Testing six moments of three qubits

X, Y, Z are Pauli matrices. Does any state have these means?
  (a) ⟨Z₁⟩ = 0.3, ⟨Z₃⟩ = −0.8, ⟨X₁X₃⟩ = 0.7, ⟨Y₁Y₂⟩ = −0.5, ⟨Y₁Y₃⟩ = −0.2, ⟨Y₂Y₃⟩ = 0.4
  (b) ⟨Z₁⟩ = −0.6, ⟨Z₃⟩ = −0.2, ⟨X₁X₃⟩ = −0.6, ⟨Y₁Y₂⟩ = 0.7, ⟨Y₁Y₃⟩ = 0, ⟨Y₂Y₃⟩ = −0.3
  (c) ⟨Z₁⟩ = 0.6, ⟨Z₃⟩ = −0.5, ⟨X₁X₃⟩ = 0, ⟨Y₁Y₂⟩ = −0.8, ⟨Y₁Y₃⟩ = 0.7, ⟨Y₂Y₃⟩ = −0.8
  (d) ⟨Z₁⟩ = 0.6, ⟨Z₃⟩ = −0.1, ⟨X₁X₃⟩ = −0.4, ⟨Y₁Y₂⟩ = 0.7, ⟨Y₁Y₃⟩ = −0.8, ⟨Y₂Y₃⟩ = −0.7

(a) For A = x₁ + x₂·Z₃ + x₃·iX₁Y₃ + x₄·Y₁Y₃ + x₅·Y₂Y₃ with real x, every state has ⟨A†A⟩ = xᵀMx ≥ 0. Here Mᵢⱼ is the real part of ⟨Oᵢ†Oⱼ⟩, for the operators O in A:
  M₁₁ = 1; M₁₂ = ⟨Z₃⟩; M₁₃ = 0; M₁₄ = ⟨Y₁Y₃⟩; M₁₅ = ⟨Y₂Y₃⟩
  M₂₂ = 1; M₂₃ = ⟨X₁X₃⟩; M₂₄ = 0; M₂₅ = 0
  M₃₃ = 1; M₃₄ = ⟨Z₁⟩; M₃₅ = 0
  M₄₄ = 1; M₄₅ = ⟨Y₁Y₂⟩
  M₅₅ = 1
With the given numbers, M = [[1, −0.8, 0, −0.2, 0.4], [−0.8, 1, 0.7, 0, 0], [0, 0.7, 1, 0.3, 0], [−0.2, 0, 0.3, 1, −0.5], [0.4, 0, 0, −0.5, 1]]. No principal 2 × 2 minor is negative. Completing squares,
  10xᵀMx = (1/10)(−8x₁ + 10x₂ + 7x₃)² + (1/10)(4x₁ − 5x₄ + 10x₅)² + (2/25)(5x₁ + 14x₃)² + (3/10)(2x₃ + 5x₄)² − (589/50)x₃².

The squared forms are independent, so a negative coefficient makes xᵀMx negative for some x, and no state has these means. For example, A = 2 + 2Z₃ − iX₁Y₃ demands 9 + 8⟨Z₃⟩ − 4⟨X₁X₃⟩ ≥ 0, but 9 + 8·(−0.8) − 4·0.7 = −0.2.

(b) With the given numbers, M = [[1, −0.2, 0, 0, −0.3], [−0.2, 1, −0.6, 0, 0], [0, −0.6, 1, −0.6, 0], [0, 0, −0.6, 1, 0.7], [−0.3, 0, 0, 0.7, 1]]. Completing squares,
  10xᵀMx = (2/5)(−x₁ + 5x₂ − 3x₃)² + (1/10)(−6x₃ + 10x₄ + 7x₅)² + (1/70)(−6x₁ + 14x₃ + 21x₅)² + (6/1855)(53x₁ − 7x₅)² − (72/53)x₅².

No state has these means: A = 2Z₃ + 3iX₁Y₃ + 4Y₁Y₃ − 3Y₂Y₃ demands 38 + 12⟨X₁X₃⟩ + 24⟨Z₁⟩ − 24⟨Y₁Y₂⟩ ≥ 0, but 38 + 12·(−0.6) + 24·(−0.6) − 24·0.7 = −0.4.

(c) With the given numbers, M = [[1, −0.5, 0, 0.7, −0.8], [−0.5, 1, 0, 0, 0], [0, 0, 1, 0.6, 0], [0.7, 0, 0.6, 1, −0.8], [−0.8, 0, 0, −0.8, 1]]. Completing squares,
  10xᵀMx = (5/2)(−x₁ + 2x₂)² + (2/5)(5x₃ + 3x₄)² + (2/5)(−4x₁ − 4x₄ + 5x₅)² + (1/110)(11x₁ + 6x₄)² − (18/55)x₄².

No state has these means: A = 2 + Z₃ + 2iX₁Y₃ − 4Y₁Y₃ − 2Y₂Y₃ demands 29 + 4⟨Z₃⟩ − 16⟨Y₁Y₃⟩ − 8⟨Y₂Y₃⟩ + 4⟨X₁X₃⟩ − 16⟨Z₁⟩ + 16⟨Y₁Y₂⟩ ≥ 0, but 29 + 4·(−0.5) − 16·0.7 − 8·(−0.8) − 16·0.6 + 16·(−0.8) = −0.2.

(d) With the given numbers, M = [[1, −0.1, 0, −0.8, −0.7], [−0.1, 1, −0.4, 0, 0], [0, −0.4, 1, 0.6, 0], [−0.8, 0, 0.6, 1, 0.7], [−0.7, 0, 0, 0.7, 1]]. Completing squares,
  10xᵀMx = (2/5)(−2x₂ + 5x₃ + 3x₄)² + (1/10)(−7x₁ + 7x₄ + 10x₅)² + (1/150)(−31x₁ + 24x₂ + 15x₄)² + (3/950)(33x₁ + 38x₂)² − (541/114)x₁².

No state has these means: A = 2 − Z₃ − 2iX₁Y₃ + 3Y₁Y₃ − Y₂Y₃ demands 19 − 4⟨Z₃⟩ + 12⟨Y₁Y₃⟩ − 4⟨Y₂Y₃⟩ + 4⟨X₁X₃⟩ − 12⟨Z₁⟩ − 6⟨Y₁Y₂⟩ ≥ 0, but 19 − 4·(−0.1) + 12·(−0.8) − 4·(−0.7) + 4·(−0.4) − 12·0.6 − 6·0.7 = −0.4.